Two qubits with Heisenberg exchange, and one mode with transverse coupling

With Pauli matrices X, Y, Z and an untruncated oscillator a, in units of a's quantum,
H = 0.5(Z₁ + Z₂) + 0.25(X₁X₂ + Y₁Y₂ + Z₁Z₂) + a†a + 0.4X₂(a + a†).
Bound the ground energy E from below, by sums of squares and by constraints on the ground state's moments.

Bounds are rounded outwards (lower ones down, upper ones up). Gaps and percentages come from the printed numbers.

H is real and commutes with Z₁Z₂(−1)^(a†a). A Ritz state with up to 6 quanta gives E ≤ −0.87387600, which is S ≈ 0.124 below the uncoupled level at −0.750. Dropping the square A†A with A = 0.4X₂ + a leaves −0.16 + 0.5(Z₁ + Z₂) + 0.25(X₁X₂ + Y₁Y₂ + Z₁Z₂), so E ≥ −0.9100, a gap of 0.29 S.

Any other squares A†A may be dropped too, if what remains acts on the qubits alone. Letting A combine a, a† and qubit operators of the same symmetry gives −0.8765, closing 93% of that gap. Further terms in A, the best pair first, with the runners-up in brackets:
Z₂a and Z₂a†: −0.87405, 99.5% closed (in their place, the pair with Z₁Z₂a would reach about −0.87433 and that with X₁X₂a −0.87528).

Allowing every A that is linear in the oscillator is the same as minimizing ⟨H⟩ over moments of degree 2 with all ⟨A†A⟩ ≥ 0, and gives −0.87387606. An eigenstate also has ⟨[H, O]⟩ = 0.
A ground state has ⟨O†[H, O]⟩ ≥ 0 as well, since O cannot lower its energy. One case limits the fourth moment:
O = a²: ⟨0.8X₂a†²a + 2a†²a²⟩ ≤ 0.

In the table O runs over the products whose commutator fits the degree, and ⟨Oᵢ†[H, Oⱼ]⟩ is a positive matrix.
constraints | moments | lower bound | gap/S | time
degree 2: squares | 27 | −0.87387606 | 4.8e-7 | 9 ms
and [H, O] | 27 | −0.87387601 | 8.1e-8 | 10 ms
and O†[H, O] | 27 | −0.87387601 | 8.1e-8 | 40 ms
degree 4: squares alone | 65 | −0.87387606 | 4.8e-7 | 20 ms
and O†[H, O] for O = a² | 65 | −0.87387601 | 8.1e-8 | 20 ms
and [H, O] | 65 | −0.87387601* | 8.1e-8 | 30 ms
and O†[H, O] | 65 | −0.87387601* | 8.1e-8 | 0.1 s
*Proved, but the solver was too inaccurate to tell whether these constraints give more.
Squares of degree 4 alone gain nothing, as their quartic terms cannot cancel. The solver's residuals are bounded with the ground state's ‖aᵏψ‖ ≤ 0.4ᵏ, which follows from taking those powers for O. Maximizing ⟨H⟩ under the last row's constraints gives E ≤ −0.8738760 with no trial state.

With ⟨H⟩ held below the Ritz bound, the sixth row encloses these moments of the equal mixture of ground states:
moment | first row's optimum (uncertified) | proved
⟨Z₁⟩ | −0.979 | [−0.9789, −0.9787]
⟨Z₂⟩ | −0.826 | [−0.8264, −0.8262]
⟨X₁X₂⟩ | −0.097 | [−0.0971, −0.0969]
⟨Y₁Y₂⟩ | −0.021 | [−0.0208, −0.0207]
⟨Z₁Z₂⟩ | 0.807 | [0.8072, 0.8075]
⟨X₂a⟩ | −0.319 | [−0.3191, −0.3190]
⟨a²⟩ | 0.128 | [0.1276, 0.1277]
⟨a†a⟩ | 0.111 | [0.1114, 0.1115]